Bounds on the lowest ²A₁ and ⁴B₂ levels of BHe₂⁶⁺ (equilateral triangle, R = 0.5 bohr)

Three electrons move in the continuum around fixed nuclei: B, He(1) and He(2) form an equilateral triangle of side R, where R = 0.5. In atomic units Ĥ = h₁ + h₂ + h₃ + 1/r₁₂ + 1/r₁₃ + 1/r₂₃, with h = −∇²/2 − 5/r_B − 2/r_He(1) − 2/r_He(2). Energies omit the nuclear repulsion, 4/0.5 + 2·10/0.5 = 48. The point group is C2v, with B at (0, 0, 0.19), He(1) at (0, 0.25, −0.24) and He(2) at (0, −0.25, −0.24). In each of the sectors ²A₁ (totally symmetric) and ⁴B₂ (transforming like y), the levels are E₀ ≤ E₁ ≤ …, with each multiplet counted once. Enclose E₀.

Bounds are rounded outwards (lower ones and ρ down, upper ones up). Percentage gaps come from the printed numbers.

The simplest bound unites the centres. With the hydrogen-like g_A = −∇²/2 − 9/r_A, h = (5/9)g_B + (2/9)g_He(1) + (2/9)g_He(2), so dropping the repulsion and filling each g's shells gives at least −91.125 for doublets (1s² 2s) and −60.75 for quartets (1s 2s 2p). The states of h below −1.94 are counted by the eigenvalues above 1 of its Birman–Schwinger kernel. Expanding that in 1950 Sturmians, with a bound on the rest, shows that eigenvalue number 31 is at most 0.932, so there are only 30: 13×a₁ + 7×b₂ + 7×b₁ + 3×a₂. Gaussian orbitals |i⟩ approximate those, and 5×a₁ + 3×b₁ + 2×b₂ + a₂ more allow for correlation. Bounds on their residuals prove h ≥ Σ eᵢ|i⟩⟨i| − 1.94(1 − P), where P projects on all 41. These are the main ones used below, with their radius about the centre of charge, their mean inverse distance from each kind of centre (which shows where they sit) and their e:

orbital | √⟨r²⟩ | ⟨1/r_B⟩ | ⟨1/r_He(1)⟩ | e
1a₁ | 0.356 | 4.88 | 2.26 | −20.868
2a₁ | 0.591 | 2.35 | 2.43 | −11.075
1b₂ | 0.679 | 1.78 | 2.03 | −9.354
1b₁ | 0.750 | 1.70 | 1.50 | −8.295
3a₁ | 1.0 | 1.55 | 1.11 | −7.025
4a₁ | 1.3 | 1.04 | 1.09 | −4.771
2b₂ | 1.2 | 1.09 | 1.12 | −4.740
5a₁ | 1.3 | 1.00 | 0.97 | −4.533
1a₂ | 1.3 | 0.93 | 0.93 | −4.348
3b₂ | 1.6 | 0.85 | 0.89 | −4.213

Without repulsion a configuration has its bare energy, the sum of its e. Bazley's projection restores part of the repulsion: by Cauchy–Schwarz, 1/r₁₂ is at least the operator that is (Q r₁₂ Q)⁻¹ on a set Q of orbital pairs and 0 elsewhere. One use of it is to split Ĥ into pairs, as half the sum of hᵢ + hⱼ + 2/rᵢⱼ. Each term is then above −28.888 (³A₁) as a triplet and −36.336 (¹A₁) as a singlet. That gives (3/4)(−28.888 − 36.336) ≥ −48.918 for doublets, which have on average 3/2 pairs of each kind, and (3/2)(−28.888) ≥ −43.332 for quartets, whose three pairs are all triplets. With the three projected repulsions kept together, a state with an electron outside P is only known to lie above the other two electrons' bound plus that electron's −1.94. That is a ceiling on the bounds, at −38.957 − 1.94 = −40.897 for doublets and −30.388 − 1.94 = −32.328 for quartets. With all pairs in Q, the sectors with the lowest bounds are:

sector | lowest configuration | bare | configurations | E₀ ≥
²A₁ | (1a₁)² 2a₁ | −20.868 − 20.868 − 11.075 = −52.811 | 6204 | −46.723
²B₂ | (1a₁)² 1b₂ | −20.868 − 20.868 − 9.354 = −51.090 | 5640 | −45.295
²B₁ | (1a₁)² 1b₁ | −20.868 − 20.868 − 8.295 = −50.031 | 5836 | −44.420
²A₂ | (1a₁)² 1a₂ | −20.868 − 20.868 − 4.348 = −46.084 | 5280 | −41.657
⁴B₂ | 1a₁ 2a₁ 1b₂ | −20.868 − 11.075 − 9.354 = −41.297 | 2640 | −37.019
⁴B₁ | 1a₁ 2a₁ 1b₁ | −20.868 − 11.075 − 8.295 = −40.238 | 2718 | −36.097
⁴A₁ | 1a₁ 2a₁ 3a₁ | −20.868 − 11.075 − 7.025 = −38.968 | 2742 | −35.339
⁴A₂ | 1a₁ 1b₂ 1b₁ | −20.868 − 9.354 − 8.295 = −38.517 | 2560 | −34.512

The next bare energies in ²A₁ are (1a₁)² 3a₁ at −48.761, (1a₁)² 4a₁ at −46.507 and (1a₁)² 5a₁ at −46.269. The next bare energies in ⁴B₂ are 1a₁ 1b₂ 3a₁ at −37.247, 1a₁ 2a₁ 2b₂ at −36.683 and 1a₁ 2a₁ 3b₂ at −36.156. With Q limited to pairs of the lowest orbitals (51 s in all), the ceiling and the first two levels' bounds are:

orbitals | ²A₁ ceiling | E₀ ≥ | E₁ ≥ | ⁴B₂ ceiling | E₀ ≥ | E₁ ≥
2 | −41.287 | −47.470 | −46.373 | −32.497 | −39.912 | −37.249
3 | −41.275 | −47.454 | −46.361 | −32.497 | −37.432 | −35.930
4 | −41.267 | −47.445 | −46.353 | −32.497 | −37.432 | −35.930
6 | −41.200 | −47.300 | −44.201 | −32.451 | −37.369 | −35.252
9 | −41.196 | −47.273 | −44.187 | −32.443 | −37.339 | −34.717
13 | −41.188 | −47.261 | −44.172 | −32.441 | −37.289 | −33.990
30 | −41.160 | −47.202 | −44.076 | −32.424 | −37.247 | −33.919
35 | −41.121 | −47.077 | −44.028 | −32.391 | −37.167 | −33.890
41 | −40.897 | −46.723 | −43.700 | −32.328 | −37.019 | −33.744

For a normalized ψ of K symmetrized correlated Gaussians, λ = ⟨Ĥ⟩ is an upper bound and r = (Ĥ − λ)ψ is the residual. If λ < ρ ≤ E₁, then (Ĥ − E₀)(Ĥ − ρ) ≥ 0, which gives Temple's E₀ ≥ λ − ‖r‖²/(ρ − λ). Even with half its kinetic energy, h is certified to stay above −34. So with T the electrons' kinetic energy and any s > 0, Ĥ + c ≥ (T + s)/2 for c = 102 + s/2. Dividing the product by Ĥ + c discounts the residual's short wavelengths, and gives the weighted bound E₀ ≥ λ − μ(ρ + c)/(ρ − λ) for a certified μ ≥ 2⟨r|(T + s)⁻¹|r⟩. Both norms are rounded up far enough to cover the rounding of λ.

²A₁ has ρ = −43.7, s = 20 and c = 112:

K | λ | ‖r‖² | μ | Temple's bound | weighted bound | seconds
2 | −44.928 | 354 | 1.78 | −333.3 | −143.930 | 0.2
4 | −45.623 | 243 | 1.03 | −172.0 | −82.206 | 0.5
8 | −46.106 | 214 | 0.522 | −135.1 | −60.925 | 1.3
16 | −46.305 | 134 | 0.208 | −97.8 | −51.759 | 2.9
32 | −46.382 | 86.0 | 0.0726 | −78.5 | −48.231 | 8.0
64 | −46.409 | 41.7 | 0.0155 | −61.9 | −46.800 | 24
128 | −46.414 | 23.6 | 0.00400 | −55.11 | −46.515 | 88

In the last row ρ − λ = 2.714, so the weighted bound subtracts 0.00400·68.3/2.714 ≤ 0.101.

⁴B₂ has ρ = −33.75, s = 20 and c = 112:

K | λ | ‖r‖² | μ | Temple's bound | weighted bound | seconds
2 | −35.406 | 246 | 1.81 | −184.0 | −120.933 | 0.2
4 | −36.135 | 165 | 0.869 | −105.4 | −64.647 | 0.5
8 | −36.667 | 143 | 0.435 | −85.7 | −48.337 | 1.4
16 | −36.842 | 90.6 | 0.171 | −66.2 | −41.170 | 3.6
32 | −36.917 | 58.3 | 0.0607 | −55.4 | −38.417 | 9.4
64 | −36.939 | 38.1 | 0.0166 | −48.9 | −37.347 | 27
128 | −36.945 | 18.3 | 0.00434 | −42.68 | −37.052 | 92

In the last row ρ − λ = 3.195, so the weighted bound subtracts 0.00434·78.25/3.195 ≤ 0.107.

Here are the lower bounds together. In brackets is each one's gap to the best upper bound, relative to the ionization energy (the ion's ground energy, from a separate trial function, less this level's upper bound: −38.748 + 46.414 = 7.666 for ²A₁) and the mean electron repulsion (4.171 for ⁴B₂).

method | ²A₁ | ⁴B₂
united centres | −91.125 (583%) | −60.75 (571%)
bare | −52.811 (83%) | −41.297 (104%)
pairs | −48.918 (33%) | −43.332 (153%)
Bazley, 41 orbitals | −46.723 (4.0%) | −37.019 (1.8%)
Temple | −55.11 (113%) | −42.68 (137%)
weighted | −46.515 (1.3%) | −37.052 (2.6%)
E₀ ∈ | [−46.515, −46.414] | [−37.019, −36.945]

⁴B₂ − ²A₁ is in [9.395, 9.570], and the first row whose bound on ⁴B₂ proves that order is "bare". Adding 48 for the centres puts ²A₁ above 1.485, at least 25.457 above separated ground-state B³⁺ + He⁺ + He²⁺ (at most −(5 − 5/16)² − 2 ≤ −23.972, by a screened 1s² trial function). Adding 48 for the centres puts ⁴B₂ above 10.981, at least 27.481 above separated ground-state B⁴⁺ + He⁺ + He⁺ (−25/2 − 2 − 2 = −16.5). The lowest doublet is ²A₁, as the same methods give ²B₂ ≥ −45.295, ²B₁ ≥ −44.420 and ²A₂ ≥ −41.657. The lowest quartet is ⁴B₂, as the same methods give ⁴B₁ ≥ −36.097, ⁴A₁ ≥ −35.339 and ⁴A₂ ≥ −34.512. The last trial functions have these means, which are not bounds (Σ runs over the electrons or their pairs, and equivalent centres are averaged):

state | kinetic energy | r₁₂ | Σ1/rᵢⱼ | Σ1/r_B | Σ1/r_He(1)
²A₁ | 30.943 | 0.667 | 6.068 | 11.314 | 6.714
⁴B₂ | 27.712 | 0.849 | 4.171 | 8.640 | 6.408